A Schur complement for two electrons on a bow tie

The bonds ⟨ij⟩ are 1–2, 1–3, 2–3, 3–4, 3–5, 4–5. An up and a down electron hop with amplitude −t, and have energy U on the same site and V on bonded sites. Enclose the lowest eigenvalue E₀ for
  (a) t = 1; U = −4; V = −4
  (b) t = 1; U = 6; V = 0
  (c) t = 1; U = 12; V = −4

Bounds, including intermediate ones, are rounded outwards (lower ones down, upper ones up). Percentages come from the rounded numbers as printed.

(a) Let ψ depend on the particles' sites, in the order named. No off-diagonal element is positive, so by Perron–Frobenius some ground state is nonnegative and has every symmetry. Up to the site permutations (1 4 2 5) and (1 2), and exchanging the electrons, the amplitudes (with their weights) are ψ₁ on [1,1] (4), ψ₂ on [1,2] (4), ψ₃ on [1,3] (8), ψ₄ on [1,4] (8), ψ₅ on [3,3] (1). The weight w counts the configurations that share an amplitude. H is symmetric for the squared norm Σ wψ², and ⟨H⟩ = Σ wψ(Hψ)/Σ wψ². On the amplitudes, H acts as
  (Hψ)₁ = −4ψ₁ − 2ψ₂ − 2ψ₃
  (Hψ)₂ = −2ψ₁ − 4ψ₂ − 2ψ₃
  (Hψ)₃ = −ψ₁ − ψ₂ − 5ψ₃ − 2ψ₄ − ψ₅
  (Hψ)₄ = −2ψ₃ − 2ψ₄
  (Hψ)₅ = −8ψ₃ − 4ψ₅

Single out ψ₃, which has the lowest diagonal entry. Call its index a, and write Hₐₖ for the coefficient of ψₖ in (Hψ)ₐ. The block Q of the other amplitudes has no positive off-diagonal element. So for any positive vector u, it exceeds the diagonal matrix of the ratios dₖ = (Qu)ₖ/uₖ by a sum of squares. Eliminating those amplitudes then proves H ≥ E, if E is below every dₖ and Σₖ HₐₖHₖₐ/(dₖ − E) ≤ Hₐₐ − E. With u = (1, …, 1) the ratios are −6, −6, −2, −4, and E = −8.75 passes:
  2/(−6 + 8.75) + 2/(−6 + 8.75) + 4/(−2 + 8.75) + 8/(−4 + 8.75) ≤ 3.7314 ≤ −5 + 8.75 = 3.75.

For an upper bound, ψ = (5, 5, 7, 2, 11) has Hψ = (−44, −44, −60, −18, −100) and ⟨H⟩ = (−880 − 880 − 3360 − 288 − 1100)/(100 + 100 + 392 + 32 + 121) = −6508/745 ≤ −8.7355. Second-order perturbation theory, Hₐₐ − Σₖ HₐₖHₖₐ/(Hₖₖ − Hₐₐ), gives −5 − 2 − 2 − 4/3 − 8 ≈ −18.333, provably too low.

Hence −8.75 ≤ E₀ ≤ −8.7355, a gap of 0.31% of the trial energy's depth below the best unsymmetrized configuration (at −4). Numerically (uncertified) E₀ ≈ −8.7406, so the lower bound has 65% of the slack.

(b) Now
  (Hψ)₁ = 6ψ₁ − 2ψ₂ − 2ψ₃
  (Hψ)₂ = −2ψ₁ − 2ψ₃
  (Hψ)₃ = −ψ₁ − ψ₂ − ψ₃ − 2ψ₄ − ψ₅
  (Hψ)₄ = −2ψ₃ − 2ψ₄
  (Hψ)₅ = −8ψ₃ + 6ψ₅

Single out ψ₄. With u = (1, …, 1) the ratios are 2, −4, −4, −2, and E = −5.27 passes:
  4/(−4 + 5.27) ≤ 3.1497 ≤ −2 + 5.27 = 3.27.

With u = (4, 7, 11, 9) the ratios are −3, −30/7, −31/11, −34/9, and E = −4.46 passes:
  4/(−31/11 + 4.46) ≤ 2.4364 ≤ −2 + 4.46 = 2.46.

For an upper bound, ψ = (2, 4, 7, 6, 5) has Hψ = (−10, −18, −30, −26, −26) and ⟨H⟩ = (−80 − 288 − 1680 − 1248 − 130)/(16 + 64 + 392 + 288 + 25) = −3426/785 ≤ −4.3643. Second-order perturbation theory gives −2 − 4 = −6, provably too low.

Hence −4.46 ≤ E₀ ≤ −4.3643, a gap of 2.2% of the trial energy's depth below the best unsymmetrized configuration (at 0). Numerically E₀ ≈ −4.3682, so the lower bound has 96% of the slack.

(c) Now
  (Hψ)₁ = 12ψ₁ − 2ψ₂ − 2ψ₃
  (Hψ)₂ = −2ψ₁ − 4ψ₂ − 2ψ₃
  (Hψ)₃ = −ψ₁ − ψ₂ − 5ψ₃ − 2ψ₄ − ψ₅
  (Hψ)₄ = −2ψ₃ − 2ψ₄
  (Hψ)₅ = −8ψ₃ + 12ψ₅

Single out ψ₃. With u = (1, …, 1) the ratios are 10, −6, −2, 12, and E = −7.55 passes:
  2/(10 + 7.55) + 2/(−6 + 7.55) + 4/(−2 + 7.55) + 8/(12 + 7.55) ≤ 2.5343 ≤ −5 + 7.55 = 2.55.

With u = (2, 8, 5, 5) the ratios are 4, −9/2, −2, 12, and E = −7.14 passes:
  2/(4 + 7.14) + 2/(−9/2 + 7.14) + 4/(−2 + 7.14) + 8/(12 + 7.14) ≤ 2.1333 ≤ −5 + 7.14 = 2.14.

For an upper bound, ψ = (3, 12, 16, 6, 7) has Hψ = (−20, −86, −114, −44, −44) and ⟨H⟩ = (−240 − 4128 − 14592 − 2112 − 308)/(36 + 576 + 2048 + 288 + 49) ≤ −7.1338. Second-order perturbation theory gives −5 − 2/17 − 2 − 4/3 − 8/17 ≈ −8.922, provably too low.

Hence −7.14 ≤ E₀ ≤ −7.1338, a gap of 0.20% of the trial energy's depth below the best unsymmetrized configuration (at −4). Numerically E₀ ≈ −7.13531, so the lower bound has 76% of the slack.